Bounding an observable with 2-RDM conditions: 8 electrons in 7 orbitals of the anion C=C[CH-]C

The anion C₄H₇⁻ (SMILES C=C[CH-]C, with its heavy atoms numbered from the left). Bond lengths in Å: C1–C2 1.37; C2–C3 1.38; C3–C4 1.49; C4–H9 1.11. We keep 8 electrons in 7 localized RHF/6-31G orbitals, and freeze the other 24. Filled in the mean field: 1 = σ(C3–C4), 2 = σ(C4–H9), 3 = π(C2–C3), 4 = π(C1–C2). Empty: 5 = π*(C1–C2–C3), 6 = σ*(C4–H9), 7 = σ*(C3–C4).

H = Σ h_pq E_pq + ½ Σ (pq|rs)(E_pq E_rs − δ_qr E_ps), where E_pq = a_p†a_q + b_p†b_q, and a and b annihilate up and down electrons. Our bounds are for this finite model, defined by these rounded integrals, with h_pq = h_qp, (pq|rs) = (qp|rs) = (rs|pq) and all others zero. Repulsion integrals under 12 were replaced by their mean field. All energies are in millihartree.
h11 = −3133, h22 = −2648, h33 = −2324, h44 = −1677, h55 = −1771, h66 = −1865, h77 = −2200, h12 = −135, h13 = 30, h16 = −53, h17 = −44, h23 = 91, h24 = −7, h25 = −23, h26 = −242, h27 = 83, h34 = −66, h35 = −205, h36 = −2, h45 = 205, h46 = −29, h56 = −22, h67 = 37
(11|11) = 689, (11|22) = 399, (11|33) = 409, (11|44) = 186, (11|55) = 302, (11|66) = 422, (11|77) = 636, (22|22) = 668, (22|33) = 238, (22|44) = 134, (22|55) = 185, (22|66) = 620, (22|77) = 396, (33|33) = 460, (33|44) = 256, (33|55) = 386, (33|66) = 247, (33|77) = 422, (44|44) = 459, (44|55) = 378, (44|66) = 138, (44|77) = 194, (55|55) = 464, (55|66) = 192, (55|77) = 316, (66|66) = 622, (66|77) = 420, (77|77) = 638
(12|12) = 17, (13|13) = 28, (16|16) = 20, (17|17) = 151, (26|26) = 156, (27|27) = 18, (34|34) = 17, (35|35) = 92, (37|37) = 20, (45|45) = 88, (67|67) = 22
(11|12) = 16, (11|23) = −20, (11|26) = 98, (11|27) = −26, (11|34) = −16, (11|35) = 95, (11|45) = −53, (11|56) = 15, (22|12) = 21, (22|13) = −15, (22|16) = 26, (22|17) = −89, (22|25) = 23, (22|35) = 38, (22|36) = −31, (22|45) = −27, (22|46) = 14, (22|67) = −12, (33|17) = 87, (33|26) = 31, (33|27) = −15, (33|35) = 58, (33|36) = 25, (33|45) = −68, (33|56) = 14, (44|17) = 26, (44|35) = −64, (44|36) = 13, (44|45) = 60, (55|17) = 62, (55|25) = −13, (55|26) = 22, (55|34) = 31, (55|35) = −45, (55|36) = 21, (55|45) = −47, (66|12) = 14, (66|16) = 18, (66|17) = −97, (66|25) = 21, (66|35) = 40, (66|36) = −31, (66|45) = −28, (66|46) = 14, (77|17) = 20, (77|23) = −16, (77|26) = 99, (77|27) = −21, (77|34) = −15, (77|35) = 99, (77|45) = −55, (77|56) = 18
(12|16) = 16, (12|27) = −15, (12|67) = −16, (13|15) = 17, (13|37) = 20, (13|57) = 15, (15|37) = 13, (16|27) = −14, (16|67) = −19, (17|26) = −40, (17|35) = 33, (17|36) = 21, (17|45) = −13, (23|26) = −13, (27|67) = 16, (34|35) = −30, (34|45) = −25, (37|57) = 14

We want two-sided bounds on A = E71, the one-electron density matrix element between σ(C3–C4) and σ*(C3–C4), in the lowest singlet. Which conditions matter for it? The variational 2-RDM (two-electron reduced density matrix) lower bound, or bootstrap, is a semidefinite program. Its unknowns are the one- and two-body moments (expectation values), and it minimizes ⟨H⟩ under conditions that the true state meets. The moments that it finds, the minimizer, need not be those of any state. They can be taken real, and averaged over spin rotations. We start with the sum rules ⟨N⟩ = 8, ⟨E_pq N⟩ = 8⟨E_pq⟩ and ⟨S²⟩ = 0, and with ⟨O†O⟩ ≥ 0 for every O that removes two electrons (the P condition), adds two (Q) or moves one (G). To bound A, we minimize ⟨A⟩ or ⟨−A⟩ instead, with the ceiling ⟨H⟩ ≤ −10974.26, which is just above the energy of multireference CISD (up to two electrons moved from 2222000 or 2202200). We build several such CI states with the help of the exact eigenvector, and pick one with a small error. At each step we try further conditions, going on to larger ones, up to a limit, if none gains much. We shortlist them by their results, and from that list keep the cheapest that narrows the range at least two thirds as much as the best. Tables also give the gain in the energy bound.

For orbital 1, say, α1 = a1†a1, β1 = b1†b1, α1′ = 1 − α1, n1 = E11, m1 = 2 − n1, S1 is its spin, and z1 and s1 project on zero and single occupation. A configuration lists the number of electrons in each orbital. We compare with a trial state, here the lowest singlet eigenvector, at −10975.134. Its main configurations, with their weights rounded down, are 2222000 95.9%, 2202200 1.0%, 2220200 1.0%, 2022020 0.83%, 0222002 0.57%, 1212101 0.14%. Numbers are computed in floating point unless they are called proved. Proved bounds are rounded outwards. Unproved energies and gains can be off by 1 in their last digit, as we round them so that they add up. Working uses the printed numbers, an expectation value given without working uses the unrounded moments, and a 0 may be a small number rounded.

The trial state has ⟨A⟩ = 0.0052. Adding λA to H, made Hermitian, would change its energy by λ⟨A⟩ − ½χλ² to second order, with χ = 0.811 per hartree. So actual states with a small extra energy g can shift ⟨A⟩ by about √(2χg). P, Q and G bound the energy by −10979.666, which is g = 5.406 below the ceiling, and that suggests a range of ±0.0936. Diagonalizing H + λA for all λ shows that actual singlet states within that g shift it by −0.0937 and +0.0935 at most.

Step 1. The range is −0.0893 to 0.0978, a width of 0.1871. We always look at the end that is further from the trial state's value. Here that is the lower end, the minimizer of ⟨A⟩. We show a few of the moments, rounded, in units of 10⁻⁴. We mostly pick ones that differ a lot from the trial state's, or that A or a test below depends on.
moment | meaning | trial state | minimizer
z3 | π(C2–C3) empty | 109 | 131
m2m3 | holes in σ(C4–H9) times holes in π(C2–C3) | 6 | 231
m4n6 | holes in π(C1–C2) times electrons in σ*(C4–H9) | 5 | 76
n5n6 | electrons in π*(C1–C2–C3) times electrons in σ*(C4–H9) | 9 | 286
E71 | an electron from σ(C3–C4) to σ*(C3–C4) | 52 | −893
E71n7 | an electron from σ(C3–C4) to σ*(C3–C4), times electrons in σ*(C3–C4) | −5 | 72
E71E63 | electrons from σ(C3–C4) to σ*(C3–C4) and from π(C2–C3) to σ*(C4–H9) | −429 | −793
Against the trial state, the minimizer changes the terms of H that move no electrons by +10.31. Among the others, it saves most on moving two electrons from σ(C3–C4) and π(C2–C3) to σ*(C4–H9) and σ*(C3–C4) (−1.53), then a pair from π(C1–C2) to π*(C1–C2–C3) (−1.36), then two electrons from σ(C3–C4) and π(C2–C3) to π*(C1–C2–C3) and σ*(C3–C4) (−1.05).
With K = n5 + n6 + n7 electrons excited, ⟨K(K − 1)⟩/⟨K⟩ would be 1 for double excitations alone. It is 1.04 in the trial state and 1.97 in the minimizer, whose excitations come in larger bunches.

In the first two steps we search separately for broken equations ⟨[H, E_pq]⟩ = 0, and may reserve a numbered test for one of them, even if other kinds of test promise more. To find the other numbered tests, we scan thousands of simple inequalities at the minimizer, and pick a few that it breaks, favouring short ones with a large estimated gain.

(1) An eigenstate's energy doesn't change to first order when σ(C3–C4) is rotated into σ*(C3–C4), so ⟨[H, E71]⟩ = 0. We write out the commutator's largest terms, with the moments as plain numbers, and add the others last.
⟨[H, E71]⟩ = ⟨1225 E71 + 124 n5 − 154 m3 − 175 n6 + 163 m2 + 20 E71² − 300 E71n7 + …⟩ = 1225(−0.0893) + 124(0.0514) − 154(0.0272) − 175(0.0208) + 163(0.0201) + 20(−0.1524) − 300(0.0072) + (−0.08) ≈ −112.86, which is impossible.

(2) X = α2′ + α4′ − α6 takes integer values, so X(X − 1) ≥ 0.
⟨½X(X − 1)⟩ = ⟨α6 + α2′α4′ − α2′α6 − α4′α6⟩ = 104 + 6 − 99 − 19 = −8, which is impossible. The trial state gives 4.8.

(3) W = S1·S3 − 3 S3·S7 vanishes unless π(C2–C3) has an unpaired electron. If only orbital 1 has one too, W ≥ −¾, and if only 7 has, W ≥ −¾. If both have, W is −½ in the quartet and ½ ± ½√13 in the doublets. So, rounding down, W ≥ −(11/8) s3.
⟨(11/8) s3 + S1·S3 − 3 S3·S7⟩ = (11/8)(10) + (−8) − 3(8) = −18.25, which is impossible. The trial state gives 21.9.

Erdahl's T2 condition is ⟨O†O + OO†⟩ ≥ 0 for any sum O of products of a creator followed by two annihilators. The three-body terms cancel. T2′ extends T2 by letting each of its two squares add its own single annihilators, on any of the same orbitals, to O. Braces limit O to some orbitals. Three sets in braces give the orbitals for each of O's three factors. Doublet or quartet limits O to that spin. We can ask that a few orbitals have a positive reduced density matrix, with only the electron numbers and spins that the other orbitals can complete. Its higher moments are new unknowns, shared with any other condition on those orbitals. The Brillouin conditions are ⟨[H, E_pq]⟩ = 0, which holds in any eigenstate.
A condition's cost is its number of Lagrange multipliers: one for an equation or inequality, and r(r + 1)/2 for each spin block with r rows, which makes 3724 for P, Q and G.
To search for good orbitals for a type of condition, we estimate the gains of many choices for the end that we look at, solve with up to three of the most promising, and list the best for that end. Other candidates may just take the orbitals of a numbered test. In all we solve with 15 conditions, and list 9.
condition | cost | energy gain | least ⟨A⟩ | greatest ⟨A⟩ | width
(3) alone | 1 | 0.014 | −0.0889 | 0.0978 | 0.1867
(2) alone | 1 | 0.075 | −0.0886 | 0.0973 | 0.1859
(1) alone | 1 | 0.000 | −0.0183 | 0.0274 | 0.0457
Brillouin conditions | 21 | 0.000 | −0.0066 | 0.0160 | 0.0226
quartet T2 on {1,3}†{1,5,7}{3,5,7} | 78 | 0.495 | −0.0845 | 0.0944 | 0.1789
T2′ on {3,7} | 81 | 0.027 | −0.0889 | 0.0978 | 0.1867
density matrix of {1,3,7} | 105 | 0.350 | −0.0863 | 0.0947 | 0.1810
density matrices of {1,3,7} and {2,3,6} | 210 | 0.827 | −0.0821 | 0.0904 | 0.1725
doublet T2 on {1,3,5,7}†{2}{1,2,6} | 210 | 0.339 | −0.0861 | 0.0953 | 0.1814
The Brillouin conditions close 0% of the energy gap, but 88% of the range. We keep (1) alone.

Step 2. We look at the lower end, the minimizer of ⟨A⟩.
moment | meaning | trial state | minimizer
m3n7 | holes in π(C2–C3) times electrons in σ*(C3–C4) | 31 | 170
n5n6 | electrons in π*(C1–C2–C3) times electrons in σ*(C4–H9) | 9 | 306
E53 | an electron from π(C2–C3) to π*(C1–C2–C3) | −295 | 526
E71 | an electron from σ(C3–C4) to σ*(C3–C4) | 52 | −183
E54² | a pair from π(C1–C2) to π*(C1–C2–C3) | −2009 | −2422
⟨K(K − 1)⟩/⟨K⟩ is 1.97, against 1.04 in the trial state.

(4) An eigenstate's energy doesn't change to first order when π*(C1–C2–C3) is rotated into π(C2–C3), so ⟨[H, E35]⟩ = 0.
⟨[H, E35]⟩ = ⟨−544 E53 + 103 E53² − 25 E54² − 67 E54 − 103 m4 − 184 n7 + 51.5 m4n5 + …⟩ = −544(0.0526) + 103(−0.187) − 25(−0.2422) − 67(−0.0839) − 103(0.0362) − 184(0.0193) + 51.5(0.067) + 3.42 ≈ −36.61, which is impossible.

(5) X = α5 + α7 − α3′ takes integer values, so X(X − 1) ≥ 0.
⟨½X(X − 1)⟩ = ⟨α3′ − α3′α5 − α3′α7 + α5α7⟩ = 124 − 120 − 39 + 22 = −13, which is impossible. The trial state gives 2.9.

A triangle inequality says that the probabilities of an occupation pattern on three spin orbitals and of its opposite have a nonnegative sum.
We solve with 15 conditions, and list 9.
condition | cost | energy gain | least ⟨A⟩ | greatest ⟨A⟩ | width
(4) alone | 1 | 0.000 | −0.0155 | 0.0248 | 0.0403
(5) alone | 1 | 0.020 | −0.0180 | 0.0274 | 0.0454
Brillouin conditions | 21 | 0.000 | −0.0066 | 0.0160 | 0.0226
T2 on {2,7} | 39 | 0.035 | −0.0183 | 0.0273 | 0.0456
density matrix of {1,6,7} | 105 | 0.148 | −0.0174 | 0.0272 | 0.0446
density matrix of {3,5,7} | 105 | 0.409 | −0.0173 | 0.0272 | 0.0445
T2 on {3,5,7}†{1,3}{1,7} | 276 | 0.655 | −0.0172 | 0.0268 | 0.0440
density matrices of {1,3,7}, {1,6,7} and {2,6,7} | 315 | 0.989 | −0.0152 | 0.0250 | 0.0402
all triangle inequalities | 728 | 0.142 | −0.0179 | 0.0271 | 0.0450
We keep the Brillouin conditions.

Step 3. We look at the lower end, the minimizer of ⟨A⟩.
moment | meaning | trial state | minimizer
m3 | holes in π(C2–C3) | 248 | 211
m4 | holes in π(C1–C2) | 219 | 463
m1n6 | holes in σ(C3–C4) times electrons in σ*(C4–H9) | 22 | 190
E71 | an electron from σ(C3–C4) to σ*(C3–C4) | 52 | −66
E54² | a pair from π(C1–C2) to π*(C1–C2–C3) | −2009 | −2874
⟨K(K − 1)⟩/⟨K⟩ is 2.08, against 1.04 in the trial state.

(6) The spin of σ*(C3–C4) can couple to π(C2–C3) only while that holds one electron, and S3·S7 is −¾ in a singlet and ¼ in a triplet. So S3·S7 ≤ ¼ s3.
⟨¼ s3 − S3·S7⟩ = ¼(17) − 12 = −7.75, which is impossible. The trial state gives 4.3.

(7) X = α1′ + α2′ − α6 takes integer values, so X(X − 1) ≥ 0.
⟨½X(X − 1)⟩ = ⟨α6 + α1′α2′ − α1′α6 − α2′α6⟩ = 116 + 19 − 45 − 105 = −15, which is impossible. The trial state gives 1.7.

T1 is like T2, but for products of three annihilators.
We solve with 27 conditions, and list 10. From a long list like this one we also drop some at random, but never the best of all for that end.
condition | cost | energy gain | least ⟨A⟩ | greatest ⟨A⟩ | width
(6) alone | 1 | 0.039 | −0.0065 | 0.0160 | 0.0225
(7) alone | 1 | 0.010 | −0.0061 | 0.0160 | 0.0221
density matrix of {3,7} | 15 | 0.040 | −0.0065 | 0.0160 | 0.0225
(7) for every choice of orbitals | 35 | 0.097 | −0.0057 | 0.0155 | 0.0212
density matrix of {1,3,7} | 105 | 0.364 | −0.0057 | 0.0159 | 0.0216
T1 on {1,7}{1,3,5}{3,5,7} | 181 | 0.900 | −0.0046 | 0.0156 | 0.0202
T1 on {1,3,5,7} | 220 | 0.904 | −0.0046 | 0.0156 | 0.0202
T2′ on {1,3,7} | 606 | 0.303 | −0.0059 | 0.0160 | 0.0219
T1 on {1,3,4,5,7} | 875 | 1.376 | −0.0039 | 0.0149 | 0.0188
density matrix of {1,2,6,7} | 902 | 1.343 | −0.0034 | 0.0132 | 0.0166
We keep the density matrix of {1,2,6,7}.

Step 4. We look at the lower end, the minimizer of ⟨A⟩.
moment | meaning | trial state | minimizer
m3 | holes in π(C2–C3) | 248 | 203
m4 | holes in π(C1–C2) | 219 | 455
m4n5 | holes in π(C1–C2) times electrons in π*(C1–C2–C3) | 429 | 884
E71 | an electron from σ(C3–C4) to σ*(C3–C4) | 52 | −34
E54² | a pair from π(C1–C2) to π*(C1–C2–C3) | −2009 | −2858
⟨K(K − 1)⟩/⟨K⟩ is 1.76, against 1.04 in the trial state.

(8) W = S3·S5 − 3 S3·S7 vanishes unless π(C2–C3) has an unpaired electron. If only orbital 5 has one too, W ≥ −¾, and if only 7 has, W ≥ −¾. If both have, W is −½ in the quartet and ½ ± ½√13 in the doublets. So, rounding down, W ≥ −(11/8) s3.
⟨(11/8) s3 + S3·S5 − 3 S3·S7⟩ = (11/8)(19) + (−12) − 3(14) ≈ −27.9, which is impossible. The trial state gives 22.

(9) This tests the amplitude for moving two electrons from σ(C3–C4) and π*(C1–C2–C3) to π(C2–C3) and σ*(C3–C4) with the T2 operators u = b3†a3a5, v = b1†a3a7 and w = b4†a4a5, writing (u,v) for ⟨u†v + vu†⟩.
(u,u) = ⟨α3β3′α5 + α3′β3α5′⟩ = ⟨α3′ − α3′β3′ − α3′α5 + β3′α5⟩ = 102 − 92 − 99 + 90 = 1
(v,v) = ⟨β1′α3α7 + β1α3′α7′⟩ = ⟨α3′ − β1′α3′ + β1′α7 − α3′α7⟩ = 102 − 31 + 70 − 46 = 95
(w,w) = ⟨α4β4′α5 + α4′β4α5′⟩ = ⟨α4′ − α4′β4′ − α4′α5 + β4′α5⟩ = 228 − 213 − 227 + 216 = 4
(u,v) = ⟨−a7†b3†b1a5⟩ = 36
(u,w) = ⟨−a3†b4†b3a4⟩ = −3
(v,w) = 0
For O = 3u − v + w, (O,O) = 9(1) + 95 + 4 − 6(36) + 6(−3) − 2(0) = −126, which is impossible. The trial state gives 84.

We solve with 22 conditions, and list 10.
condition | cost | energy gain | least ⟨A⟩ | greatest ⟨A⟩ | width
(8) alone | 1 | 0.042 | −0.0033 | 0.0132 | 0.0165
(9) with any coefficients | 6 | 0.428 | −0.0030 | 0.0132 | 0.0162
(8) for every choice of orbitals | 210 | 0.042 | −0.0033 | 0.0132 | 0.0165
quartet T2 on {1,3,5,7} | 300 | 0.776 | −0.0025 | 0.0124 | 0.0149
T2 on {3,4,7} | 423 | 0.130 | −0.0029 | 0.0131 | 0.0160
T2 on {1,3,4,5}†{3,4}{5,7} | 664 | 0.555 | −0.0025 | 0.0129 | 0.0154
all triangle inequalities | 728 | 0.073 | −0.0031 | 0.0132 | 0.0163
T1 on {1,3,4,5,7} | 875 | 1.208 | −0.0014 | 0.0122 | 0.0136
T2 on {1,3,4,5,7}†{3,5}{3,4,5,7} | 2155 | 0.810 | −0.0020 | 0.0129 | 0.0149
T1 on {1,3,5,7}{1,2,3,4,7}{1,3,4,5,7} | 2290 | 1.397 | −0.0012 | 0.0118 | 0.0130
We keep T1 on {1,3,4,5,7}.

Step 5. We look at the upper end, the minimizer of ⟨−A⟩.
moment | meaning | trial state | minimizer
z1 | σ(C3–C4) empty | 60 | 84
m2n5 | holes in σ(C4–H9) times electrons in π*(C1–C2–C3) | 10 | 237
n5n6 | electrons in π*(C1–C2–C3) times electrons in σ*(C4–H9) | 9 | 234
E71 | an electron from σ(C3–C4) to σ*(C3–C4) | 52 | 122
E53² | a pair from π(C2–C3) to π*(C1–C2–C3) | −2048 | −2599
⟨K(K − 1)⟩/⟨K⟩ is 1.87, against 1.04 in the trial state.

(10) This tests the amplitude for moving two electrons from σ(C3–C4) and π*(C1–C2–C3) to π(C2–C3) and σ*(C3–C4) with the T2 operators u = b1†a1a7, v = b2†a2a7 and w = b3†a1a5.
(u,u) = ⟨α1β1′α7 + α1′β1α7′⟩ = ⟨α1′ − α1′β1′ − α1′α7 + β1′α7⟩ = 106 − 84 − 103 + 87 = 6
(v,v) = ⟨α2β2′α7 + α2′β2α7′⟩ = ⟨α2′ − α2′β2′ − α2′α7 + β2′α7⟩ = 104 − 95 − 12 + 14 = 11
(w,w) = ⟨α1β3′α5 + α1′β3α5′⟩ = ⟨α1′ − α1′β3′ − α1′α5 + β3′α5⟩ = 106 − 17 − 43 + 182 = 228
(u,v) = ⟨−a1†b2†b1a2⟩ = −6
(u,w) = ⟨−a7†b3†b1a5⟩ = 37
(v,w) = 0
For O = 7u + 3v − w, (O,O) = 49(6) + 9(11) + 228 + 42(−6) − 14(37) − 6(0) = −149, which is impossible. The trial state gives 35.

We solve with 21 conditions, and list 10.
condition | cost | energy gain | least ⟨A⟩ | greatest ⟨A⟩ | width
(10) with any coefficients | 6 | 0.142 | −0.0014 | 0.0121 | 0.0135
density matrices of {1,4,5}, {2,3,6}, {2,3,7} and {2,5,6} | 420 | 0.509 | −0.0008 | 0.0112 | 0.0120
density matrix of {2,3,5,6} | 902 | 0.699 | −0.0005 | 0.0111 | 0.0116
T2 on {2,3,4,5,6}†{1,7}{3,4} | 1030 | 0.167 | −0.0012 | 0.0117 | 0.0129
density matrices of {2,3,5,6} and {2,3,6,7} | 1804 | 0.897 | −0.0003 | 0.0106 | 0.0109
T2 on {2,3,4,5}†{1,7}{2,3,4,5} | 2608 | 0.312 | −0.0010 | 0.0116 | 0.0126
T1 on {1,2,3,5,6,7} | 2695 | 0.764 | −0.0004 | 0.0110 | 0.0114
T2′ on {2,3,5,6}†{2,6}{2,3,5,6,7} | 3181 | 0.409 | −0.0009 | 0.0116 | 0.0125
all of T1 | 6958 | 1.003 | 0.0000 | 0.0104 | 0.0104
T2′ on {2,3,4,5}†{1,7}{1,2,3,4,5,6,7} | 7095 | 0.550 | −0.0007 | 0.0108 | 0.0115
We keep the density matrices of {2,3,5,6} and {2,3,6,7}.

Step 6. We look at the lower end, the minimizer of ⟨A⟩. The unit is now 10⁻⁵.
moment | meaning | trial state | minimizer
m4 | holes in π(C1–C2) | 2187 | 3647
m3n5 | holes in π(C2–C3) times electrons in π*(C1–C2–C3) | 4589 | 3128
m4n5 | holes in π(C1–C2) times electrons in π*(C1–C2–C3) | 4293 | 7114
E71 | an electron from σ(C3–C4) to σ*(C3–C4) | 516 | −33
E54² | a pair from π(C1–C2) to π*(C1–C2–C3) | −20086 | −25770

(11) This tests the amplitude for moving two electrons from σ(C3–C4) and π*(C1–C2–C3) to π(C2–C3) and σ*(C3–C4) with the T2 operators u = b7†a1a7, v = b5†a3a7 and w = b6†a2a7.
(u,u) = ⟨α1α7β7′ + α1′α7′β7⟩ = ⟨α7 − α1′α7 + α1′β7 − α7β7⟩ = 804 − 706 + 606 − 629 = 75
(v,v) = ⟨α3β5′α7 + α3′β5α7′⟩ = ⟨α7 + α3′β5 − α3′α7 − β5α7⟩ = 804 + 761 − 170 − 217 = 1178
(w,w) = ⟨α2β6′α7 + α2′β6α7′⟩ = ⟨α7 + α2′β6 − α2′α7 − β6α7⟩ = 804 + 896 − 58 − 108 = 1534
(u,v) = ⟨−a3†b7†b5a1⟩ = 297
(u,w) = ⟨−a2†b7†b6a1⟩ = −221
(v,w) = ⟨−a3†b6†b5a2⟩ = 22
For O = 8u − 2v + w, (O,O) = 64(75) + 4(1178) + 1534 − 32(297) + 16(−221) − 4(22) = −2082, which is impossible. The trial state gives 1654.

Three-positivity is ⟨O†O⟩ ≥ 0 for every O with terms of degree one and three, with the three-body moments as new unknowns.
We solve with 21 conditions, and list 10.
condition | cost | energy gain | least ⟨A⟩ | greatest ⟨A⟩ | width
(11) with any coefficients | 6 | 0.107 | −0.0002 | 0.0105 | 0.0107
T2 on {5,6,7}†{7}{1,2,3} | 216 | 0.120 | −0.0002 | 0.0105 | 0.0107
quartet T2 on {1,4,5,7} | 300 | 0.012 | −0.0003 | 0.0106 | 0.0109
T1 on {1,2,6}{2,3,6,7}{2,3,6,7} | 650 | 0.046 | −0.0001 | 0.0106 | 0.0107
T1 on {1,2,3,6,7} | 875 | 0.069 | −0.0001 | 0.0106 | 0.0107
three-positivity on {1,3,5} | 1094 | 0.013 | −0.0003 | 0.0106 | 0.0109
T1 on {1,2,3,5,6,7} | 2695 | 0.247 | 0.0002 | 0.0103 | 0.0101
T2 on {1,3,4,5}†{1,3,4,5}{1,3,5,7} | 5098 | 0.198 | 0.0000 | 0.0101 | 0.0101
all of T1 | 6958 | 0.431 | 0.0005 | 0.0100 | 0.0095
T2′ on {1,3,4,5,7} | 10455 | 0.423 | 0.0004 | 0.0098 | 0.0094
We keep all of T1.

For comparison, we add whole conditions to P, Q and G in place of ours.
condition | cost | energy gap | width | width with the Brillouin conditions too
all of T1 | 6958 | 1.099 | 0.1130 | 0.0107
all of T2′ | 74781 | 0.060 | 0.0778 | 0.0068

For the conditions that we kept, the Lagrange multipliers write A and −A as constants plus terms with nonnegative expectation values (sum-of-squares certificates, too long to print). Rounding them and the trial state, checking in exact arithmetic and rounding the result outwards proves 0.0005 ≤ ⟨A⟩ ≤ 0.0100.